Inner projections for two particles in a three-dimensional trap, with Rydberg-dressed repulsion

Two particles in ℝ³ have H = ½(p₁² + p₂² + r₁² + r₂²) + V in oscillator units, with V = 100/(64 + r⁶) at distance r. E is the lowest level with relative angular momentum 0 (as for bosons) and an unexcited centre of mass.

Bounds are rounded outwards (lower ones down, upper ones up). Gaps come from the printed numbers.

Write the state as f(r) times the free exp(−r²/4). On f, H = 3 + K + V, and means ⟨…⟩ have the weight r² exp(−r²/2). Here Krᵏ = k rᵏ − k(k + 1) rᵏ⁻², so Kr² = −6 + 2r² and Kr³ = −12r + 3r³. Its levels are 0, 2, 4, … ⟨Krᵏ⟩ = 0 and ⟨r⟩ = μ = 2√(2/π) ≈ 1.595769 give ⟨r²⟩ = 3, ⟨r³⟩ = 4μ, ⟨r⁴⟩ = 15, ⟨r⁵⟩ = 24μ, ⟨r⁶⟩ = 105, ⟨r⁷⟩ = 192μ, ⟨r⁸⟩ = 945, ⟨r⁹⟩ = 1920μ, ⟨r¹⁰⟩ = 10395, ⟨r¹¹⟩ = 23040μ and ⟨r¹²⟩ = 135135.

Schwarz's inequality gives V ≥ |g⟩⟨g|/⟨g²/V⟩ for any g. Choosing g = (K − ε)f makes this weaker repulsion solvable: it lifts as many of K's levels above ε as the quadratic form G = ⟨fg⟩ + ⟨g²/V⟩ has negative directions. Try f = 1, with Kf = 0 and 1/V = (64 + r⁶)/100:
⟨(64 + r⁶)f²⟩ = ⟨64 + r⁶⟩ = 64 + 105 = 169.
So G = (169/100)ε² − ε, negative from 0 to 0.592. Hence E − 3 ≥ 0.591.

At ε = 0.958, one level must be lifted:
f = 1 + 0.26r² − 0.022r³
g = −2.518 + 0.264r + 0.27092r² − 0.044924r³
⟨fg⟩ ≈ ⟨−2.518 + 0.264r − 0.38376r² + 0.079112r³ + 0.0646312r⁴ − 0.01764048r⁵ + 0.000988328r⁶⟩ ≈ −2.34538
⟨g²/V⟩ ≈ ⟨4.057807 − 0.8508826r − 0.8285806r² + 0.2363411r³ + 0.03179378r⁴ − 0.01557864r⁵ + 0.06469487r⁶ − 0.01329504r⁷ − 0.01294657r⁸ + 0.00369283r⁹ + 0.0004967777r¹⁰ − 0.0002434162r¹¹ + 0.00002018166r¹²⟩ ≈ 2.34418.
G ≈ −0.00120 < 0, so E − 3 ≥ 0.958. Bazley's projection on 1, 2, 4, 8 and 16 of K's eigenfunctions gives 0.591, 0.917, 0.964, 0.9789 and 0.98042.

Building f from the first n of 1, r², r³, …, with Rayleigh–Ritz in the same, encloses E − 3. Gaps are relative to V's shift of this level, about 0.981.
n | lower | upper | gap | time
2 | 0.917 | 0.983 | 6.7% | 7 ms
3 | 0.958 | 0.983 | 2.5% | 0.19 s
4 | 0.964 | 0.981 | 1.7% | 0.11 s
6 | 0.9773 | 0.9807 | 0.35% | 20 ms
8 | 0.97994 | 0.98055 | 0.062% | 40 ms
12 | 0.980458 | 0.980531 | 0.0074% | 70 ms
16 | 0.980518 | 0.980531 | 0.0013% | 0.13 s
24 | 0.98052979 | 0.98053008 | 3.0×10⁻⁵% | 0.30 s
So 3.98052979 ≤ E ≤ 3.98053008.